Onsager's lower bound for Ds³¹⁺

The darmstadtium ion Ds³¹⁺ has 79 electrons and a fixed nucleus, with H = Σᵢ(−½∇ᵢ² − 110/rᵢ) + W (continuum, nonrelativistic, atomic units), where W sums 1/rᵢⱼ over 3081 pairs. Bound its lowest energy E by replacing W with a one-electron potential.

Bounds are rounded outwards (lower ones down, upper ones up). Gaps and percentages come from the printed numbers.

The Hartree–Fock determinant [Xe] 4f¹⁴ 5d¹⁰ 5f ²F° gives E ≤ −38829. Its repulsion, 11760, is a spherical Hartree energy of 12302 less X = 542 for exchange and self-interaction. Dropping W leaves hydrogenic shells with 2, 8, 18, 32 and 19 electrons, so E ≥ −110²(2/2 + 8/8 + 18/18 + 32/32 + 19/50) = −52998.

Smear each electron into a unit cloud ∝ exp(−|x − xᵢ|²/s²). By Newton's theorem two clouds repel by at most 1/rᵢⱼ, and the 79 clouds minus any screening charge σ have positive Coulomb energy, a square that we drop. If σ is a sum of Gaussians with charges q and radii a,

W ≥ Σᵢu(rᵢ) − D,  u(r) = Σq erf(r/√(a² + s²))/r − 1/(√(2π)s),  D = ΣΣqq′/√(π(a² + a′²)).

The electrons are now independent, so E is at least the sum of the 79 lowest levels of −½∇² − 110/r + u, less D. One Gaussian, with q = 65.7, a = 0.16 and s = 0.042, makes u = 65.7 erf(r/√0.027364)/r − 1/(0.042√(2π)) and D = 65.7²/(0.16√(2π)) ≤ 10762.69. Sturm counts bound the levels from below, per electron: 1s² −5612.70, 2s² −1091.89, 2p⁶ −1086.88, 3s² −312.28, 3p⁶ −303.84, 3d¹⁰ −285.59, 4s² −123.87, 4p⁶ −117.81, 4d¹⁰ −104.71, 4f¹⁴ −81.84, 5s² −72.12, 5p⁶ −69.35, 5d¹⁰ −63.71, 5f −54.97, so E ≥ −29633.83 − 10762.69 ≥ −40397.

Mean radii run from 0.014 to 0.59, so let each electron take, at each r, the allowed s that makes u largest. Each row refits the parameters (the first four rows start from the later ones), and its gap is measured from −38829.

Gaussians in σ | total charge | allowed widths | E ≥ | gap | gap/X | seconds
1 | 65.7 | 0.042 | −40397 | 1568 | 2.89 | 0.7
4 | 79.1 | 0.034 | −39858 | 1029 | 1.90 | 0.7
4 | 79.2 | 0.021, 0.066 | −39527 | 698 | 1.29 | 0.9
5 | 79.05 | 0.016, 0.037, 0.09 | −39443 | 614 | 1.13 | 1
1 | 64.2 | all | −40123 | 1294 | 2.39 | 0.5
2 | 74.4 | all | −39437 | 608 | 1.12 | 0.6
3 | 77.7 | all | −39367 | 538 | 0.993 | 2
4 | 79 | all | −39355 | 526 | 0.970 | 2
5 | 78.9 | all | −39354 | 525 | 0.969 | 3

Of the first row's gap, more Gaussians alone remove 34%, free widths alone 17%, and both 67%.

With the single width 0.034, (q, a) = (5, 0.041), (13.3, 0.077), (32.3, 0.19), (28.5, 0.44) gives D ≤ 11737.68 and, per electron, the lower bounds 1s² −5521.22, 2s² −1036.82, 2p⁶ −1022.52, 3s² −304.08, 3p⁶ −292.68, 3d¹⁰ −267.08, 4s² −113.05, 4p⁶ −106.97, 4d¹⁰ −94.37, 4f¹⁴ −75.96, 5s² −56.47, 5p⁶ −53.68, 5d¹⁰ −48.24, 5f −40.97, so E ≥ −28119.69 − 11737.68 ≥ −39858.

The last row's (q, a) = (1.6, 0.013), (4.7, 0.034), (13.8, 0.08), (32.5, 0.2), (26.3, 0.45) gives D ≤ 12150.95 (the unrounded sum of self-energies near 78.6, 259, 950, 2107, 613 and cross terms near 233, 307, 293, 105, 842, 850, 309, 2349, 896, 1959). At a few radii, with one term for each Gaussian and the smeared electron's self-energy last, adding the terms as rounded:

r | best s | u(r) | screened charge 110 − ru
0.01 | 0.0097 | 99 + 146 + 192 + 183 + 66 − 41 = 645 | 103.6
0.02 | 0.012 | 71 + 133 + 189 + 182 + 66 − 33 = 608 | 97.8
0.05 | 0.021 | 31.9 + 86.8 + 167.6 + 178.7 + 65.6 − 19.0 = 511.6 | 84.4
0.1 | 0.033 | 16.0 + 46.9 + 123.9 + 167.3 + 64.7 − 12.1 = 406.7 | 69.3
0.2 | 0.057 | 8.0 + 23.5 + 68.7 + 134.3 + 61.4 − 7.0 = 288.9 | 52.2
0.5 | 0.14 | 3.20 + 9.40 + 27.60 + 64.75 + 45.58 − 2.85 = 147.68 | 36.2
1 | 0.35 | 1.60 + 4.70 + 13.80 + 32.49 + 25.96 − 1.14 = 77.41 | 32.6

Its lowest levels, beside those of the bare nucleus:

subshell | electrons | −110²/2n² | level ≥ | running sum
1s | 2 | −6050 | −5419.61 | −10839.22
2s | 2 | −1513 | −1009.03 | −12857.28
2p | 6 | −1513 | −985.02 | −18767.40
3s | 2 | −672 | −297.28 | −19361.96
3p | 6 | −672 | −284.64 | −21069.80
3d | 10 | −672 | −260.43 | −23674.10
4s | 2 | −378 | −107.23 | −23888.56
4p | 6 | −378 | −100.93 | −24494.14
4d | 10 | −378 | −88.93 | −25383.44
4f | 14 | −378 | −72.11 | −26392.98
5s | 2 | −242 | −48.69 | −26490.36
5p | 6 | −242 | −45.78 | −26765.04
5d | 10 | −242 | −40.39 | −27168.94
5f | 1 | −242 | −33.27 | −27202.21

So E ≥ −27202.21 − 12150.95 ≥ −39354, and the gap of 525 is 1.4% of the upper bound's size and 4.5% of the repulsion. Deleting each Gaussian in turn, without refitting, costs 73, 306, 1230, 2531 and 652.

Evaluating each step in the determinant splits the gap (uncertified):

source | first row | last row
smearing | 645 | 228
square: clouds about their spherical mean | 404 | 291
square: that mean minus σ | 448 | 1
the rest: orbital relaxation, mesh and rounding | 71 | 5

The hole energy, u minus the potential of σ, stands in for exchange. Per electron:

orbital | ⟨r⟩ | s there | exchange | hole energy | ratio
1s | 0.014 | 0.011 | −38.9 | −59.4 | 1.5
2s | 0.057 | 0.023 | −16.6 | −28.7 | 1.7
2p | 0.048 | 0.020 | −16.5 | −31.8 | 1.9
3s | 0.14 | 0.043 | −8.74 | −15.8 | 1.8
3p | 0.13 | 0.041 | −8.62 | −16.6 | 1.9
3d | 0.11 | 0.036 | −8.51 | −17.6 | 2.1
4s | 0.29 | 0.079 | −4.84 | −8.84 | 1.8
4p | 0.28 | 0.076 | −4.69 | −9.04 | 1.9
4d | 0.28 | 0.076 | −4.44 | −9.21 | 2.1
4f | 0.25 | 0.069 | −4.05 | −9.32 | 2.3
5s | 0.54 | 0.16 | −2.38 | −4.58 | 1.9
5p | 0.55 | 0.16 | −2.22 | −4.55 | 2.0
5d | 0.57 | 0.17 | −1.87 | −4.41 | 2.4
5f | 0.59 | 0.18 | −1.67 | −4.12 | 2.5

Summed over the determinant's electrons, hole energies overshoot exchange by 41, 116, 153, 156 and 46 in shells n = 1, 2, 3, 4 and 5. The gap is 16 times the 5f orbital's binding energy, 31.9, far too coarse for ionization energies.